Entropy of a three-state model with exclusions up to second neighbours on the square lattice

Each site of the infinite square lattice is in one of the states a, b, c. Horizontal, vertical and diagonal neighbours may not form the pairs bc or cc, in either order. All allowed configurations have weight 1. Bound κ = lim Z^(1/N), where Z sums these weights on a rectangle of N sites with free boundaries. The entropy per site is ln κ.

Bounds are rounded outwards (lower ones down, upper ones up), and the gaps between them come from the printed numbers.

Let λₙ and μₙ be the growth factors of Z per row on an open strip and on a cylinder, with rows of n sites. Building Z column by column instead uses a matrix S that is symmetric, because the weights are mirror symmetric. Rayleigh's principle for S, with half of a strip as trial vector, gives κ^(n−m) ≥ λₙ/λₘ for odd m < n, and tr Sⁿ gives κⁿ ≤ μₙ for even n (Calkin–Wilf).

Each growth factor is the top eigenvalue of a transfer matrix T. Rows equivalent under spatial symmetry form one class, as do those joined by a slash, which continue alike. Entry (i, j) sums the weights of all rows of class j that can follow one of class i. Rows that are forbidden, or that nothing can follow, are left out.

Strip of 1, on a, b, c: T = [1 1 1; 1 1 0; 1 0 0] has the characteristic factor x³ − 2x² − x + 1, so λ₁ ≈ 2.2470.
Strip of 2, on aa, ab/bb, ac: T = [1 3 2; 1 3 0; 1 0 0] has the characteristic factor x³ − 4x² − 2x + 6, so λ₂ ≈ 4.1326. Closing it changes nothing, so μ₂ = λ₂.
Strip of 3, on aaa, aab, aac, aba/abb/bab/bbb, aca/cac, bac: T = [1 2 2 5 2 2; 1 2 1 5 0 1; 1 1 1 0 0 0; 1 2 0 5 0 0; 1 0 0 0 0 0; 1 1 0 0 0 0] maps (57, 52, 15, 49, 7, 13) to (476, 434, 124, 406, 57, 109), so 57/7 ≤ λ₃ ≤ 109/13. Numerically, λ₃ ≈ 8.3114.
Cylinder of 3, on aaa, aab/abb/bbb, aac: T = [1 7 3; 1 7 0; 1 0 0] has the characteristic factor x³ − 8x² − 3x + 21, so μ₃ ≈ 8.0486.
Strip of 4, on aaaa, aaab, aaac, aaba/aabb, aaca, abab/abba/abbb/baab/babb/bbbb, abac/baac/bbac, acab, acac/caac: T = [1 2 2 4 2 9 6 2 3; 1 2 1 4 1 9 3 1 0; 1 1 1 2 1 0 0 0 0; 1 2 1 4 0 9 3 0 0; 1 1 1 0 0 0 0 0 0; 1 2 0 4 0 9 0 0 0; 1 1 0 2 0 0 0 0 0; 1 1 0 0 0 0 0 0 0; 1 0 0 0 0 0 0 0 0] maps (200, 184, 49, 181, 26, 170, 45, 23, 12) to (3324, 3055, 821, 3006, 433, 2822, 746, 384, 200), so 746/45 ≤ λ₄ ≤ 821/49. Numerically, λ₄ ≈ 16.605.
Cylinder of 4, on aaaa, aaab, aaac, aabb/abab/abbb/bbbb, abac, acac: T = [1 4 4 11 4 2; 1 4 1 11 1 0; 1 1 1 0 0 0; 1 4 0 11 0 0; 1 1 0 0 0 0; 1 0 0 0 0 0] maps (258, 244, 33, 240, 31, 16) to (4162, 3938, 535, 3874, 502, 258), so 258/16 ≤ μ₄ ≤ 535/33. Numerically, μ₄ ≈ 16.141.
Cylinder of 6, on aaaaaa, aaaaab, aaaaac, aaaabb, aaabab/aaabbb, aaabac, aaacac, aabaab/aababb/aabbbb/ababab/ababbb/abbabb/abbbbb/bbbbbb, aabaac/aabbac/ababac/abbbac, aacaac/acacac, abacac: T = [1 6 6 6 12 12 6 39 30 5 6; 1 6 3 6 12 6 1 39 15 0 1; 1 3 3 2 2 2 1 0 0 0 0; 1 6 2 6 12 4 0 39 10 0 0; 1 6 1 6 12 2 0 39 5 0 0; 1 3 1 2 2 1 0 0 0 0 0; 1 1 1 0 0 0 0 0 0 0 0; 1 6 0 6 12 0 0 39 0 0 0; 1 3 0 2 2 0 0 0 0 0 0; 1 0 0 0 0 0 0 0 0 0 0; 1 1 0 0 0 0 0 0 0 0 0], so μ₆ ≈ 64.792.

Each eigenvalue lies between a Rayleigh quotient and the largest ratio (Tv)ᵢ/vᵢ of a positive vector (Collatz–Wielandt), and what follows uses those enclosures unrounded, or the exact values. The table takes the best m, and gives the least gap so far in ln κ over the entropy, Δ ≈ 0.695 per site.
n | m | κ ≥ | κ ≤ | gap/Δ | time
2 | 1 | 1.8391 | 2.0329 | 14% | <0.01 s
3 | 1 | 1.9232 | – | 8.0% | <0.01 s
4 | 3 | 1.9978 | 2.0044 | 0.47% | <0.01 s
5 | 3 | 2.0010 | – | 0.24% | <0.01 s
6 | 5 | 2.00390 | 2.00411 | 0.015% | 0.01 s
7 | 5 | 2.004007 | – | 0.0074% | <0.01 s
8 | 7 | 2.0040956 | 2.0041017 | 0.00044% | 0.07 s
9 | 7 | 2.0040986 | – | 0.00022% | 0.06 s
10 | 9 | 2.00410133 | 2.00410153 | 1.4×10⁻⁵% | 1 s
11 | 9 | 2.004101429 | – | 7.3×10⁻⁶% | 0.9 s
12 | 11 | 2.0041015135 | 2.0041015193 | 4.2×10⁻⁷% | 10 s

Parity matters here: λ₃/λ₂ = 2.0112 exceeds κ and μ₃^(1/3) = 2.004039 is below κ. The trial vector may also weight the states a, b, c along each side of the strip: (1, 1, 0) lifts √(λ₃/λ₁) from 1.9232 to 2.0019, and (1, 1, 0) lifts √(λ₅/λ₃) from 2.001088 to 2.004035.

Altogether 0.6951958373 ≤ ln κ ≤ 0.6951958403. With activities exp(∓0.0002) for state a, μ₁₂ gives κ ≤ 2.0038981873 and κ ≤ 2.0043048937. By convexity, with κ ≥ 2.0041015135, its share ρ of the sites obeys 0.507300 ≤ ρ ≤ 0.507385.